The spin of four strongly repelling electrons on a seven-site cluster with 12 bonds

The seven sites have one orbital each, and the 12 bonds are 1–2–…–7, 1–4, 1–7, 2–5, 3–5, 3–7 and 4–7. The Hamiltonian is H = −t Σ hᵢⱼ + U Σ nᵢ↑nᵢ↓, where hᵢⱼ = Σσ (c†ᵢσ cⱼσ + h.c.) hops along a bond. Here t = −1, so energies are in units of |t|.

This finite Hubbard model holds four electrons, and E(S) is its lowest energy with total spin S. Which spin does the ground state have at large U, and from which U on can that be proved?

Each U that suffices for the proof is rounded up, as are bounds marked ≤. Ratios come from the printed numbers.

The one-electron levels are −2.24698, −2.20440, −0.55496, 0, 0.63555, 0.80194 and 3.56885. The fully polarized state fills the lowest four, for an energy of −5.0063 at any U. Let T be the hopping, P project on states with no doubly occupied site, and Q = 1 − P. At U = ∞ only PTP is left.

S | multiplets in P | in Q | lowest of T | lowest of PTP
0 | 70 | 126 | −8.9028 | −5.8287
1 | 105 | 105 | −7.2533 | −5.3850
2 | 35 | 0 | −5.0063 | −5.0063

The singlet wins at U = ∞, and since that state feels no repulsion, its energy E* ≈ −5.8287 is an upper bound at every U. For another spin, let γ be the height of PTP above E*, and κ the depth of T below E*, so that Q(H − E*)Q ≥ U − κ. With B = QTP, the Schur complement shows that this spin lies above E* once U > κ + ‖B(PTP − E*)⁻¹B†‖, and more crudely once U > κ + ‖B‖²/γ. For S = 1 the crude value is about 1.4246 + 17.00/0.4437. Keeping all of QHQ gives the exact U at which the spin passes E*. Each value is rounded up and verified (0.04 s in all), and covers every larger U. S = 2 has no states in Q, and stays above E*.

S | κ | γ | ‖B‖² | U that suffices: crude | with the resolvent | with all of QHQ
1 | 1.4246 | 0.4437 | 17.00 | 39.8 | 15.1 | 10.7

So the ground state is a singlet for every U ≥ 10.7. The crude test asks for 3.7 times that, and the resolvent for 1.41 times. The singlet's own energy is lower at finite U, and an upper bound found at one U holds for all smaller U. Using it in place of E* extends the proof a step at a time.

from U | E(0) ≤ | first other spin to reach it | proved down to U
10.7 | −6.6285 | 1 | 1.96
1.96 | −7.9981 | none | 0

Together these prove S = 0 for all U ≥ 0. Uncertified values of E(S) − E*, for the spins that depend on U, are:

U | S = 0 | S = 1
0.5 | −2.801 | −1.227
1 | −2.558 | −1.058
2 | −2.155 | −0.788
5 | −1.399 | −0.331
10 | −0.846 | −0.024
20 | −0.462 | 0.186
50 | −0.194 | 0.334

Other electron numbers N < 7 go the same way.

N | E* | other S | κ | γ | ‖B‖² | U with the resolvent | with all of QHQ
2 | −4.4514 (S = 1) | 0 | 0.0426 | 0.5626 | 14.63 | 4.72 | 0.22
3 | −5.3055 (S = 1/2) | 3/2 | −0.2992 | 0.2992 | 0.00 | 0 | 0
5 | −4.9771 (S = 1/2) | 3/2 | 2.2762 | 0.1204 | 16.85 | 51.4 | 46.9
5 | the same | 5/2 | −0.6063 | 0.6063 | 0.00 | 0 | 0
6 | −3.5688 (S = 3) | 0 | 6.4439 | 0.5657 | 24.94 | 26.4 | 19.1
6 | the same | 1 | 5.8889 | 0.3510 | 22.29 | 36.3 | 29.9
6 | the same | 2 | 3.0490 | 0.0923 | 15.68 | 49.1 | 45.1